Casimir bounds for Fe₇ as a sulfide-bridged vertex-sharing double cubane

Sites 1, 2, 3, 5, 6, 7 are Fe³⁺ (s = 5/2); site 4 is Fe²⁺ (s = 2). H = Σ J Sᵢ·Sⱼ over 12 bonds (model values, cm⁻¹):
J = 200 on 1–2, 1–3, 2–3, 5–6, 5–7, 6–7
J = 100 on 1–4, 2–4, 3–4, 4–5, 4–6, 4–7
Bound E₀, the lowest of its 233,280 energies, by splitting H into solvable pieces.

Bounds are rounded outwards (lower ones down, upper ones up). Gaps come from the printed bounds.

If H is a sum of pieces, E₀ is at least the sum of their lowest eigenvalues. S(A) sums the spins on the sites A, so S(A)² = Σ s(s+1) + 2Σ Sᵢ·Sⱼ. Two such spins of sizes a and b, coupled to c (written a ⊗ b → c), have S(A)·S(B) = [c(c+1) − a(a+1) − b(b+1)]/2. Images are under the 72 symmetries generated by (2 3), (6 7), (5 6), (1 2) and (1 5)(2 6)(3 7).

Minimizing each bond, E₀ ≥ −6×200×(5/2)×(5/2 + 1) − 6×100×2×(5/2 + 1) = −14700. That would need S₄·S(1,2,3,5,6,7) = −6×7 = −42, below its minimum −32.

A star is a site with some of its neighbours. A linear program shares the couplings among stars:
  100 S₁·S(2,3,4) ≥ −100×(5/2)×(7 + 1) = −2000; likewise S₂·S(1,3,4), S₃·S(1,2,4), S₅·S(4,6,7), S₆·S(4,5,7) and S₇·S(4,5,6)
Pairs in several pieces get their full J: 2×100 = 200 on 1–2 (and pairs equivalent by symmetry). So E₀ ≥ −6×2000 = −12000. No weights do better: ⟨Sᵢ·Sⱼ⟩ = −7.5 on 1–2, 1–3, 2–3, 5–6, 5–7, 6–7; −5 on 1–4, 2–4, 3–4, 4–5, 4–6, 4–7 obeys all such inequalities at this energy. But it makes S(1,2,3,4)² = 32.25 + 2×(−3×7.5 − 3×5) = −42.75, below its minimum 0.75.

Adding triangles and tetrahedra:
  50 S(1,2,3,4)² ≥ 50×(1/2)×(3/2) = 37.5; likewise S(4,5,6,7)²
  50 S(1,2,3)² ≥ 50×(1/2)×(3/2) = 37.5; likewise S(5,6,7)²
Pairs in several pieces get their full J: 2×100 = 200 on 1–2 (and pairs equivalent by symmetry). Subtract the squares' s(s+1) terms, 600×8.75 + 100×6 = 5850. So E₀ ≥ 2×37.5 + 2×37.5 − 5850 = −5700. Bicliques such as S(1,2)·S(3,4) gain nothing.

S(A)², S(B)² and S(A)·S(B) commute, so mixed pieces are solvable too, bonded or not:
  100 S₄·S(1,2,3) + 100 S(1,2,3)² is least at 2 ⊗ 3/2 → 1/2: 100×(−4.5) + 100×3.75 = −75 [2 images]
Subtract the squares' s(s+1) terms, 600×8.75 = 5250. So E₀ ≥ −2×75 − 5250 = −5400.

Any state's mean energy bounds E₀ from above. A collinear state with 2, 4, 5 down frustrates 1–3, 2–4, 4–5, 6–7 and gives −4×1250 − 4×500 + 2×500 + 2×1250 = −3500. In a coupled state Sᵢ acts as gᵢS(A) (projection theorem), with g = 1 at first. Joining A to B adds the energy K times the product S(A)·S(B), where K = Σ J gᵢgⱼ over the bonds between them:
  S₂ with S₃, 5/2 ⊗ 5/2 → 4: product (20 − 8.75 − 8.75)/2 = 1.25, K = 200, energy 250; g scales by 1/2 and 1/2.
  S₆ with S₇, 5/2 ⊗ 5/2 → 3: product (12 − 8.75 − 8.75)/2 = −2.75, K = 200, energy −550; g scales by 1/2 and 1/2.
  S₁ with S(2,3), 5/2 ⊗ 4 → 3/2: product (3.75 − 8.75 − 20)/2 = −12.5, K = 2×200×(1/2) = 200, energy −2500; g scales by (8.75 − 12.5)/3.75 = −1 and 2.
  S₅ with S(6,7), 5/2 ⊗ 3 → 1/2: product (0.75 − 8.75 − 12)/2 = −10, K = 2×200×(1/2) = 200, energy −2000; g scales by (8.75 − 10)/0.75 = −5/3 and 8/3.
  S(1,2,3) with S(5,6,7), 3/2 ⊗ 1/2 → 2: product (6 − 3.75 − 0.75)/2 = 0.75, K = 0, energy 0; g scales by (3.75 + 0.75)/6 = 3/4 and 1/4.
  S(1,2,3,5,6,7) with S₄, 2 ⊗ 2 → 0: product (0 − 6 − 6)/2 = −6, K = 100×(−3/4) + 2×100×(3/4) + 100×(−5/12) + 2×100×(1/3) = 100, energy −600.
So E₀ ≤ 250 − 550 − 2500 − 2000 − 600 = −5400, with S = 0.

method | certified E₀ | relative gap to −5400.0
12 bonds | ≥ −14700.0 | 172%
+ 81 stars | ≥ −12000.0 | 122%
+ 10 triangles and tetrahedra | ≥ −5700.0 | 5.6%
+ 6 bicliques | ≥ −5700.0 | 5.6%
2 pieces as above | ≥ −5400.0 | 0
SDP, ⟨O†O⟩ ≥ 0 for O linear in the spins (3 moments, <0.1 s) | ≥ −5550.1 | 2.8%
SDP, O quadratic (19 moments, <0.1 s) | ≥ −5450.1 | 0.93%
collinear | ≤ −3500.0 | 35%
coupled | ≤ −5400.0 | 0

The bounds meet: E₀ = −5400 cm⁻¹ exactly, and the coupled state minimizes every piece of the last split at once.